Rabi model: seventh level of a sector

A doublet (σz = ±1, σ₊ = σ₋† = |↑⟩⟨↓|) couples to an untruncated oscillator a. In units of a's quantum,
H = a†a + σz + 0.8(a + a†)(σ₊ + σ₋).
Enclose the seventh-lowest eigenvalue E among the states that H connects to |0,↓⟩ (no quanta).

Bounds are rounded outwards (lower ones down, upper ones up). Gaps come from the printed numbers.

aσ₊ annihilates |0,↓⟩, and a†σ₊ and a†σ₋ alternately generate |0,↓⟩, |1,↑⟩, |2,↓⟩, |3,↑⟩, |4,↓⟩, …. In this chain d(n) = ⟨n|H|n⟩ and β(n) = ⟨n−1|H|n⟩², counting sites from 0.
|2j,↓⟩: d(2j) = 2j − 1, β(2j) = 0.64(2j).
|2j+1,↑⟩: d(2j+1) = (2j+1) + 1 = 2j + 2, β(2j+1) = 0.64(2j+1).
Thus d = −1, 2, 1, 4, 3, 6, 5, 8, … and β = 0, 0.64, 1.28, 1.92, 2.56, 3.2, 3.84, 4.48, ….

For any weight q > 0, a link can lower the energy by at most qψ(n)² + (β/q)ψ(n−1)², by a completed square. So H ≥ diag R, with R(n) = d(n) − q(n) − β(n+1)/q(n+1) and q(0) = 0. For the tail, q(2j) = 0.32(2j) and q(2j+1) = 0.4(2j+1) give
R(2j) = 2j − 1 − 0.32(2j) − 1.6 = 1.36j − 2.6,
R(2j+1) = 2j + 2 − 0.4(2j+1) − 2 = 1.2j − 0.4.
Beyond site 14, R(n) ≥ R(15) = 8 ≥ x = 5.324, so there the pivots of H − x, eliminated inwards by p(n) = d(n) − x − β(n+1)/p(n+1), are at least q(n). From q(15) = 6, rounding down:
p(14): 7.676 − 9.6/6 → 6.076
p(13): 8.676 − 8.96/6.076 → 7.201
p(12): 5.676 − 8.32/7.201 → 4.52
p(11): 6.676 − 7.68/4.52 → 4.976
p(10): 3.676 − 7.04/4.976 → 2.261
p(9): 4.676 − 6.4/2.261 → 1.845
p(8): 1.676 − 5.76/1.845 → −1.446
p(7): 2.676 + 5.12/1.446 → 6.216
p(6): −0.324 − 4.48/6.216 → −1.045
p(5): 0.676 + 3.84/1.045 → 4.35
p(4): −2.324 − 3.2/4.35 → −3.06
p(3): −1.324 + 2.56/3.06 → −0.488
p(2): −4.324 + 1.92/0.488 → −0.39
p(1): −3.324 + 1.28/0.39 → −0.042
p(0): −6.324 + 0.64/0.042 → 8.914
With six negative pivots, Sylvester's law of inertia allows at most six levels below x, so E ≥ 5.324.

Cutting the chain after site 14 can only raise each level (Ritz). At x = 5.326, rounding up:
p(14): 7.674 → 7.674
p(13): 8.674 − 8.96/7.674 → 7.507
p(12): 5.674 − 8.32/7.507 → 4.566
p(11): 6.674 − 7.68/4.566 → 4.993
p(10): 3.674 − 7.04/4.993 → 2.265
p(9): 4.674 − 6.4/2.265 → 1.849
p(8): 1.674 − 5.76/1.849 → −1.441
p(7): 2.674 + 5.12/1.441 → 6.228
p(6): −0.326 − 4.48/6.228 → −1.045
p(5): 0.674 + 3.84/1.045 → 4.349
p(4): −2.326 − 3.2/4.349 → −3.061
p(3): −1.326 + 2.56/3.061 → −0.489
p(2): −4.326 + 1.92/0.489 → −0.399
p(1): −3.326 + 1.28/0.399 → −0.117
p(0): −6.326 + 0.64/0.117 → −0.855
Seven are negative, so E < 5.326.

Likewise, with more digits and enough sites to converge, for levels 1 to 8:
level | uncoupled | lower | upper
1 | −1 | −1.2509 | −1.2508
2 | 1 | −0.0877 | −0.0876
3 | 2 | 1.3496 | 1.3497
4 | 3 | 2.6255 | 2.6256
5 | 4 | 3.0659 | 3.0660
6 | 5 | 4.5144 | 4.5145
7 | 6 | 5.3250 | 5.3251
8 | 7 | 6.2667 | 6.2668
Levels 4 and 5 stay at least 0.440 apart.

Levels 6 to 8 have the mean spacing D ≈ 0.876. Each row is a separate certificate, whose pivots keep more digits than the worked ones.
last site kept | lower (pivots) | upper (chain cut there) | gap/D | time
6 | 2.84 (tail) | 8.02 | 5.9 | 4 ms
8 | 4.20 (tail) | 5.84 | 1.9 | 4 ms
10 | 5.314 | 5.375 | 0.070 | 4 ms
12 | 5.3221 | 5.3296 | 0.0086 | 4 ms
15 | 5.325052 | 5.325088 | 4.1e-5 | 4 ms
18 | 5.325069017 | 5.325069049 | 3.7e-8 | 4 ms
(tail): set by the least R further out.

The uncertified eigenvector's largest weights are 52.6% on |3,↑⟩, 14.4% on |4,↓⟩ and 8.5% on |6,↓⟩, with ⟨a†a⟩ ≈ 4.31 and ⟨σz⟩ ≈ 0.249.